A sum of squares for the Hubbard model on a single bond

The operator cᵢσ removes an electron of spin σ, with nᵢσ = c†ᵢσcᵢσ and nᵢ = nᵢ↑ + nᵢ↓. Summing over both spins, over all sites and over the bond 1–2, H = −Σ t(c†ᵢσcⱼσ + h.c.) + Σ U nᵢ↑nᵢ↓. There are N particles. Enclose the lowest eigenvalue E₀ for
  (a) t = 1; U = 8; N = 2
  (b) t = 1; U = 2; N = 2

Bounds are rounded outwards (lower ones down, upper ones up). Unless stated otherwise, percentages come from the rounded numbers as printed.

(a) The aim is to write the energy as a constant plus squares A†A, whose means cannot be negative. H is unchanged by complex conjugation, ↑ ↔ ↓ and the site permutation (1 2). Average the ground state over the group that these generate, and write ≃ between operators that then have equal means. Then H ≃ −4c†₁↑c₂↑ + 16n₁↑n₁↓. Take
  A₁ = c†₁↑ + 4c†₂↑ − 4n₂↓c†₂↑
    A₁†A₁ = 17 − n₁↑ − 16n₂↑ − 16n₂↓ + 16n₂↑n₂↓ − (4c†₁↑c₂↑ − 4n₂↓c†₁↑c₂↑ + h.c.) ≃ 17 − 33n₁↑ − 8c†₁↑c₂↑ + 16n₁↑n₁↓ + 8n₁↑c†₁↓c₂↓
  A₂ = c†₂↑c₁↑ − 4n₂↑n₂↓
    A₂†A₂ = n₁↑ − n₁↑n₂↑ + 16n₂↑n₂↓ − (4n₂↓c†₁↑c₂↑ + h.c.) ≃ n₁↑ + 16n₁↑n₁↓ − n₁↑n₂↑ − 8n₁↑c†₁↓c₂↓
  (Σn − 2) ≃ −2 + 4n₁↑, whose mean is 0
Let W = A₁†A₁ + A₂†A₂ + 8(Σn − 2), and compare it with the energy term by term:
operator | coefficient in W | in 2H
c†₁↑c₂↑ | −8 | −8
n₁↑n₁↓ | 16 + 16 = 32 | 32
n₁↑ | −33 + 1 + 8·4 = 0 | 0
n₁↑c†₁↓c₂↓ | 8 − 8 = 0 | 0
n₁↑n₂↑ | −1 | 0
1 | 17 + 8·(−2) = 1 | 0
So 2H ≃ W − 1 + n₁↑n₂↑. As ⟨W⟩ ≥ 0 and products of n's have means in [0, 1] and the other terms in [−½, ½], E₀ ≥ −1/2 = −0.5.

For an upper bound, take the state (unnormalized; a ket lists its sites' occupations 0, ↑, ↓ or 2, and its own creation operators stand in the order of those sites, ↑ before ↓):
  |20⟩ + 4|↑↓⟩ − 4|↓↑⟩ + |02⟩ on sites 1 and 2, with ⟨c†₁↑c₂↑⟩ = ⟨c†₁↓c₂↓⟩ = 4/17, ⟨n₁↑n₁↓⟩ = ⟨n₂↑n₂↓⟩ = 1/34
This gives −4·(4/17) = −16/17 from the hopping and 16·(1/34) = 8/17 from the interaction. So ⟨H⟩ = −8/17 ≤ −0.4705.

Hence −0.5 ≤ E₀ ≤ −0.4705, a gap of 3.1% of the energy that the trial state gains by hopping (0.941). Numerically (uncertified) E₀ ≈ −0.4721, so the lower bound has 95% of the slack. Of the unrounded lower bound's slack in the ground state, in shares rounded to add up, the squares in turn hold 50%, 50%, and the leftover terms 0%.

(b) Average as before. Then H ≃ −4c†₁↑c₂↑ + 4n₁↑n₁↓. Take
  A₁ = 2n₁↑ + n₂↑ − 8n₂↓ − c†₁↓c₂↓ + 9c†₂↓c₁↓ − 8n₂↑n₂↓
    A₁†A₁ = 4n₁↑ + 81n₁↓ + n₂↑ + 65n₂↓ + 4n₁↑n₂↑ − 32n₁↑n₂↓ − 82n₁↓n₂↓ + 160n₂↑n₂↓ − 32n₁↑n₂↑n₂↓ − (72c†₁↓c₂↓ − 16n₁↑c†₁↓c₂↓ + 64n₂↑c†₁↓c₂↓ + h.c.) ≃ 151n₁↑ − 144c†₁↑c₂↑ + 160n₁↑n₁↓ − 78n₁↑n₂↑ − 32n₁↑n₂↓ − 96n₁↑c†₁↓c₂↓ − 32n₁↑n₁↓n₂↑
  A₂ = 3c†₁↑c†₁↓ + 2c†₁↑c†₂↓ (a Q condition, as squares of pairs c†c† are called)
    A₂†A₂ = 13 − 13n₁↑ − 9n₁↓ − 4n₂↓ + 9n₁↑n₁↓ + 4n₁↑n₂↓ − (6c†₁↓c₂↓ − 6n₁↑c†₁↓c₂↓ + h.c.) ≃ 13 − 26n₁↑ − 12c†₁↑c₂↑ + 9n₁↑n₁↓ + 4n₁↑n₂↓ + 12n₁↑c†₁↓c₂↓
  (Σn − 2) ≃ −2 + 4n₁↑, whose mean is 0
Let W = A₁†A₁ + 8A₂†A₂ + 14(Σn − 2):
operator | in W | in 60H
c†₁↑c₂↑ | −144 + 8·(−12) = −240 | −240
n₁↑n₁↓ | 160 + 8·9 = 232 | 240
n₁↑ | 151 + 8·(−26) + 14·4 = −1 | 0
n₁↑n₂↑ | −78 | 0
n₁↑n₂↓ | −32 + 8·4 = 0 | 0
n₁↑c†₁↓c₂↓ | −96 + 8·12 = 0 | 0
n₁↑n₁↓n₂↑ | −32 | 0
1 | 8·13 + 14·(−2) = 76 | 0
So 60H ≃ W − 76 + n₁↑ + 8n₁↑n₁↓ + 78n₁↑n₂↑ + 32n₁↑n₁↓n₂↑. Thus E₀ ≥ −19/15 ≥ −1.2667.

For an upper bound, take the state:
  2|20⟩ + 3|↑↓⟩ − 3|↓↑⟩ + 2|02⟩ on sites 1 and 2, with ⟨c†₁↑c₂↑⟩ = ⟨c†₁↓c₂↓⟩ = 6/13, ⟨n₁↑n₁↓⟩ = ⟨n₂↑n₂↓⟩ = 2/13
This gives −4·(6/13) = −24/13 from the hopping and 4·(2/13) = 8/13 from the interaction. So ⟨H⟩ = −16/13 ≤ −1.2307.

Hence −1.2667 ≤ E₀ ≤ −1.2307, a gap of 2.0% of the energy that the trial state gains by hopping (1.846). Numerically E₀ ≈ −1.2361, so the lower bound has 85% of the slack. The squares hold 9%, 3%, and the leftover terms 88%.